Weighted clusters for the SU(4) Heisenberg model on the square-kagome lattice with centred squares, J = (1, 1, 1)

SU(4) spins, each with four colours, sit on the infinite square-kagome lattice with centred squares. Its 2D cell has seven sites (A1 to A4, B1, B2, C), and B1(0,−1) is B1 shifted by (0,−1) cells. Each cell's 16 bonds form three symmetry classes:
class 1, J₁ = 1: A1–B1, A1–B2, A2–B1(0,−1), A2–B2(1,0), A3–B1(0,−1), A3–B2, A4–B1, A4–B2(1,0) (making a connected net)
class 2, J₂ = 1: A1–A3, A1–A4, A2–A3, A2–A4 (making squares)
class 3, J₃ = 1: A1–C, A2–C, A3–C, A4–C (spokes, making four-arm stars)
H = Σ J Pᵢⱼ counts each bond once. Pᵢⱼ swaps two sites' colours. Bound the ground-state energy per site, e.

Bounds are rounded outwards (lower ones down, upper ones up), and a tiny safety margin can shift even round values. Unless stated otherwise, gaps and percentages come from the printed numbers.

Let p₁, p₂, p₃ be the means of ⟨P⟩ over each class. Then e = (8/7)p₁ + (4/7)p₂ + (4/7)p₃. The contents of Young diagrams with at most four rows show 4p₁ ≥ −3 on a four-arm star (B1, A1, A4, A2(0,1), A3(0,1)), 4p₃ ≥ −3 on a four-arm star (C, A1, A2, A3, A4) and 2p₁ + 2p₂ + p₃ ≥ −3 on a five-arm star (A1, A3, A4, B1, B2, C). Multiplying by 1/7, 1/14 and 2/7 and summing gives e ≥ −1.5000.

Any state bounds e from above. These repeat a unit along the given cell vectors, perhaps with commuting or disjoint gates on top, so that interval arithmetic can evaluate them on the infinite lattice.
optimized unit | repeated by | e ≤
seven unentangled spins | (1,0) (0,1) | 10⁻⁶
two 8-site and one 5-site cluster | (1,1) (1,−2) | −0.9595
two 8-site and one 5-site cluster joined by six 2-site gates | (1,1) (1,−2) | −0.9735

For Anderson's cluster bound, spread one cell's total couplings, 8 for p₁, 4 for p₂ and 4 for p₃, over the matching terms in a cluster, to make an operator W. Averaged over its symmetry copies, ⟨W⟩ = 7e in the ground state, so e ≥ λ/7 for its lowest eigenvalue λ. The weights can be tuned, and other terms added with weights that cancel over equivalent places, since neither changes that average. These are four of 28 clusters tried with tuned weights, each the best trade-off of bound and simplicity in its size range, except III, picked as a weaker contrast:
I, A1 with its five neighbours: A1, C, A3, A4, B1, B2
II, a class-1 bond with five of its six neighbours and one further site: A1, B1, A4, C, A3, B2, A2, A3(0,1)
III, a triangle with three of its five neighbours and two further sites: A1, A4, C, B1, A2, A3, A2(0,1), A3(0,1)
IV, a triangle with its five neighbours and two further sites: A1, A4, C, B1, A2, A3, B2, B2(1,0), A2(0,1), A3(0,1)

The table has certified lower bounds on e, with the number of free weights in brackets. The gap is from a row's best bound to the best trial state's energy, relative to 1.5449, that state's depth below the infinite-temperature energy 4/7.
cluster | sites | bonds by class | equal weights | tuned weights | added pair terms | added three-site terms | gap | seconds
I | 6 | 4+2+3 | −1.5508 | −1.4319 (2) | none free | −1.4319 (3) | 30% | 0.3
II | 8 | 5+4+4 | −1.5390 | −1.3651 (10) | −1.3586 (15) | −1.3497 (37) | 24% | 2
III | 8 | 4+5+4 | −1.5658 | −1.3733 (5) | none free | −1.3628 (10) | 25% | 0.7
IV | 10 | 8+5+4 | −1.4897 | −1.2624 (7) | −1.2568 (10) | not run | 18% | 5
On IV, tuned weights close 44% of the gap from −1.4897 and added pair terms 1.1%.

Number the sites of IV from 1 to 10. Each row's terms share its weight evenly.
for | terms | equal weight | mean in a ground state of that W | tuned weight
p₁ | 1–4, 2–4 | 2 | −0.254 | 3.92
p₁ | 1–7, 2–8 | 2 | −0.905 | 2.28
p₁ | 4–9, 4–10 | 2 | −0.894 | 1.9
p₁ | 5–8, 6–7 | 2 | −0.916 | −0.1
p₂ | 1–2 | 0.8 | −0.038 | 1.61
p₂ | 1–6, 2–5 | 1.6 | −0.830 | 2.04
p₂ | 5–6 | 0.8 | −0.118 | 0.45
p₂ | 9–10 | 0.8 | −1.000 | −0.1
p₃ | 1–3, 2–3 | 2 | −0.477 | 2.81
p₃ | 3–5, 3–6 | 2 | −0.642 | 1.19
Equal weights let p₁ be −0.916 on 5–8 but −0.254 on the equivalent 1–4. Tuning gives these two terms the weights −0.050 and 2.0, and both means become −0.587 in a mixture of the tuned W's lowest states. For the Young diagrams [4,2,2,2], [3,3,2,2], [5,2,2,1], [4,3,2,1], [3,3,3,1], W's lowest levels are −8.8400, −8.8385, −8.8327, −8.7532, −8.6939, and no other sector goes below the least of them. With these rounded weights, interval Cholesky factorization proves W ≥ −8.8401, so e ≥ −1.2629. The table's −1.2624 comes from a separate certificate, with the weights tuned to seven decimals.

That optimum still tells apart operators that the lattice makes equivalent. Added terms equalize the sets (a) and (b) in turn.
set | added terms | mean just before its turn | weight
(a) | P on 3–4 | 0.235 | 0.244
(a) | P on 3–7, 3–8 | −0.116 | −0.244
(b) | P on 1–8, 2–7 | 0.231 | 0.081
(b) | P on 4–5, 4–6 | 0.233 | 0.234
(b) | P on 5–7, 6–8 | 0.125 | −0.315
The ten earlier weights are now 3.636, 2.388, 1.914, 0.062, 1.638, 1.978, 0.467, −0.083, 2.72, 1.28. With this rounding, W ≥ −8.7974, so e ≥ −1.2568, a gain of 0.0061. With unrounded weights, the two steps bring 56% and 44% of the gain.

So −1.2568 ≤ e ≤ −0.9735, which is 0.9735 to 1.2568 below the unentangled state's 0.
uncertified mean | optimum of cluster IV | best trial state | difference × coefficient in e
p₁ | −0.5878 | −0.3278 | 0.2971
p₂ | −0.4588 | −0.4708 | −0.0069
p₃ | −0.5648 | −0.5773 | −0.0071
The last column adds up to 0.2831, which differs from cluster IV's gap of 0.2833 owing to rounding.

Retuning cluster II, without added terms, at other values of J₃ gives these bounds, beside its uncertified means:
J₃ | e ≥ | p₁ | p₂ | p₃
0.25 | −1.1792 | −0.77 | −0.49 | −0.13
0.5 | −1.2214 | −0.72 | −0.49 | −0.44
0.75 | −1.2908 | −0.70 | −0.48 | −0.51
1.25 | −1.4425 | −0.68 | −0.47 | −0.55
1.5 | −1.5223 | −0.68 | −0.46 | −0.57
2 | −1.6879 | −0.66 | −0.45 | −0.59
Used as a trial state at another J₃, the original ground state has energy e + ((4/7)p₃)(J₃ − 1), which can't be below that row's bound. Since e ≤ −0.9735, J₃ = 0.25 gives p₃ ≤ (−1.1792 + 0.9735)/(−3/7) ≤ 0.480.